Ground-state energy of a 2:1:1 mixture of point ions with Z = 3, 6 and 8 in 2 dimensions

Classical point ions of the species P, Q and R, with charges Z = 3, 6 and 8, fill a plane in the proportions 2:1:1. The pair energy is Z_i Z_j/r. A rigid background of charge density −1 neutralizes them, so a formula unit takes the area 20. Bound E₀, the infimum of the energy per formula unit P₂QR over all periodic arrangements, with any cell.

Bounds are rounded outwards (lower ones down, upper ones up). Gaps and other differences come from the printed bounds.

Write 1/r = ∫ exp(−τr²) dτ/√(πτ). Each Gaussian is nonnegative and so is its transform, so it contributes at least the larger of 0 and ½[20π/τ − 118], from the mean density and ΣZ² = 118, before the background removes the first term. They cross at τ = (10/59)π. Integrating gives Onsager's smearing bound, E₀ ≥ −2 × 118 × √(10/59) ≥ −97.16.

Neutral crystals can coexist as thick slabs, and their energies add. The table gives Ewald energies per particle. It has the pure crystals and the best compounds tried (overall or for this composition), whose free parameters are tuned within a range.
formula | structure type | if unmixed | change | value, at most
P | triangular | – | – | −10.18713
Q | triangular | – | – | −28.81357
R | triangular | – | – | −44.36140
PR | checkerboard | −27.27427 | −0.033 | −27.30678
PR₂ | double rows (b/a = 3.92) | −32.96998 | −0.018 | −32.98787
P₂Q | centred honeycomb | −16.39594 | −0.0058 | −16.40172
P₂R | double rows (b/a = 2.71) | −21.57855 | −0.060 | −21.63821
P₂R | centred honeycomb | −21.57855 | −0.031 | −21.60972
P₄Q | squares in squares | −13.91242 | −0.0033 | −13.91571
P₄R | squares in squares | −17.02198 | −0.054 | −17.07615
The lowest combination with the right composition is Q + P₂R, with E ≤ −93.7282. Here P₂R is c2mm with a = 3.217 and b/a = 2.706, P at (0, 0.299), R at (0, 0).

More generally, replace each pair energy by a smooth h_ij(r) that is no larger. If the matrix of Fourier transforms ĥ_ij(k) is positive semidefinite, the sum of h over all pairs and self-pairs is a sum of squares over k, so keeping k = 0 alone gives E₀ ≥ [Σ n_i n_j ∫(h_ij − v_ij)/20 − Σ n_i h_ii(0)]/2, where n = 2, 1, 1 and v_ij is the true pair energy. A semidefinite program takes h_ij as a Gaussian-smoothed pair energy plus a polynomial in r² times a Gaussian, and interval arithmetic verifies it. Its dual is the relaxed optimum, a set of neighbour shells (uncertified, and counted only above 0.02 neighbours) that no crystal need have. The table has the nearest shell of the pairs with R. Gaps are relative to the size of the upper bound.
method | R around P | R around Q | R around R | lower bound | gap | seconds (per Gaussian width)
Gaussians | – | – | – | −97.16 | 3.7% | –
degree 3 | 2.66 at 2.50 | 2.68 at 2.87 | – | −93.979 | 0.27% | 0.7
degree 7 | 2.97 at 2.45 | 10.1 at 4.90 | 1.77 at 3.08 | −93.8276 | 0.11% | 1.0
degree 15 | 2.39 at 2.44 | 2.55 at 2.82 | 5.78 at 4.60 | −93.8153 | 0.093% | 1.8
degree 25 | 2.39 at 2.44 | 2.54 at 2.82 | 5.77 at 4.60 | −93.8151 | 0.093% | 5.9
So −93.8151 ≤ E₀ ≤ −93.7282. For comparison, Q has 6 Q around Q at 2.63; P₂R has 2 P around P at 1.82, 2 R around P at 2.38 and 2 R around R at 3.22.

Do the species mix? For one species with Z = 1 at density 1, the same method proves an energy ε of at least −1.9605158 per particle. By scaling, a fully separated state, whatever its crystals, has E ≥ Σ n Z^(3/2) ε ≥ −93.5493, and the pure crystals above give E ≤ −93.5492. The combination above is lower, so mixing saves between 0.1789 and 0.2659 per formula unit.